Ground state of a quantum tree with five Dirichlet ends

The wires are AB, AC, CE, CF, GI, IJ, IL, JK, KM, JO, LO of length 1; AD, EG, GH, EO, KO, LO of length 2. On each, the Hamiltonian is −d²/dx². At an end marked O, ψ = 0. At the vertices A to M, ψ is continuous and its outgoing slopes add up to zero. Bound the lowest level λ₁.

Bounds are rounded outwards (lower ones down, upper ones up), and the tabulated energies are rounded up. Gaps come from the printed bounds.

The total length is 23, and cutting AB, AC, AD, CE, CF, GH or KM would isolate a part from O, so rearrangement onto an interval with one free end gives λ₁ ≥ π²/2116 ≥ 0.00466.

The torsion function w solves −w″ = 1. Its vertex values, named after the vertices, obey Σ(own − neighbour's)/ℓ = Σℓ/2, summed over a vertex's wires, of lengths ℓ:

5A − 2B − 2C − D = 4
−2A + 2B = 1
−2A + 6C − 2E − 2F = 3
−A + D = 2
−2C + 4E − G = 5
−2C + 2F = 1
−E + 4G − H − 2I = 5
−G + H = 2
−2G + 6I − 2J − 2L = 3
−2I + 6J − 2K = 3
−2J + 5K − 2M = 4
−2I + 5L = 4
−2K + 2M = 1

So (A, B, C, D, E, F, G, H, I, J, K, L, M) = (2738, 2798, 2318, 2978, 1658, 2378, 1396, 1636, 845, 525, 550, 434, 610)/120.

wire | ℓ | w, with x from the first end | maximum | ∫w | ∫w²
AB | 1 | 1369/60 + x − x²/2 | 23.32 at B | 463/20 | 536
AC | 1 | 1369/60 − 3x − x²/2 | 22.82 at A | 423/20 | 448
AD | 2 | 1369/60 + 2x − x²/2 | 24.82 at D | 483/10 | 1167
CE | 1 | 1159/60 − 5x − x²/2 | 19.32 at C | 333/20 | 280
CF | 1 | 1159/60 + x − x²/2 | 19.82 at F | 393/20 | 386
EG | 2 | 829/60 − 11x/120 − x²/2 | 13.82 at E | 26.12 | 342
GH | 2 | 349/30 + 2x − x²/2 | 409/30 at H | 389/15 | 337
GI | 1 | 349/30 − 491x/120 − x²/2 | 349/30 at G | 9.42 | 91
IJ | 1 | 169/24 − 13x/6 − x²/2 | 169/24 at I | 139/24 | 34
IL | 1 | 169/24 − 117x/40 − x²/2 | 169/24 at I | 5.41 | 30
JK | 1 | 35/8 + 17x/24 − x²/2 | 4.626 at x = 17/24 | 73/16 | 21
KM | 1 | 55/12 + x − x²/2 | 61/12 at M | 59/12 | 24
EO | 2 | 829/60 − 709x/120 − x²/2 | 13.82 at E | 14.48 | 137
JO | 1 | 35/8 − 31x/8 − x²/2 | 35/8 at J | 109/48 | 7
KO | 2 | 55/12 − 31x/24 − x²/2 | 55/12 at K | 21/4 | 17
LO | 2 | 217/60 − 97x/120 − x²/2 | 3.617 at L | 4.28 | 11
LO | 1 | 217/60 − 187x/60 − x²/2 | 3.617 at L | 1.89 | 5

For a positive function, the least value of −w″/w is a lower bound (Barta), so λ₁ ≥ 1/max w ≥ 0.04029. As a trial state, w gives λ₁ ≤ ∫w/∫w² ≈ 239.2/3873, at most 0.06177.

Grounding one more vertex (ψ = 0 there) gives a lowest level of at most λ₂. The new torsion function peaks at 9.276 for A, 10.21 for B, 8.353 for C, 10.68 for D, 11 for E, 10.97 for F, 19 for G, 22.17 for H, 22 for I, 1073/45 for J, 122/5 for K, 24 for L and 24.60 for M. With C grounded it has A = 7/2, B = 4, D = 11/2, E = 789/278, F = 1/2, G = 883/139, H = 1161/139, I = 2563/556, J = 1853/556, K = 1081/278, L = 735/278, M = 610/139 and peaks at H, so Barta gives λ₂ ≥ 0.119.

With more digits, the energy of w is 239.23/3873.0 ≈ 0.06177, and its variance is 23/3873.0 − 0.06177² ≈ 0.002123. Temple's bound is 0.06177 − 0.002123/(0.119 − 0.06177), so λ₁ ≥ 0.02467, no better than Barta's 0.04029. Each further step solves −v″ = w and replaces w by v. The table gives its energy and variance, and Temple's bound both with λ₂ ≥ 0.119 and with λ₂ ≥ 0.191, which an exact count of levels proves.

step | upper | variance | lower, with 0.119 | with 0.191 | smaller gap/upper | time so far
1 | 0.06177 | 0.002123 | 0.02467 | 0.04534 | 27% | <1 ms
2 | 0.05557 | 6.41×10⁻⁵ | 0.05455 | 0.05509 | 0.86% | 2 ms
3 | 0.0551841 | 4.5×10⁻⁶ | 0.055113 | 0.055150 | 0.062% | 4 ms
4 | 0.05515446 | 3.62×10⁻⁷ | 0.0551487 | 0.0551517 | 0.0050% | 7 ms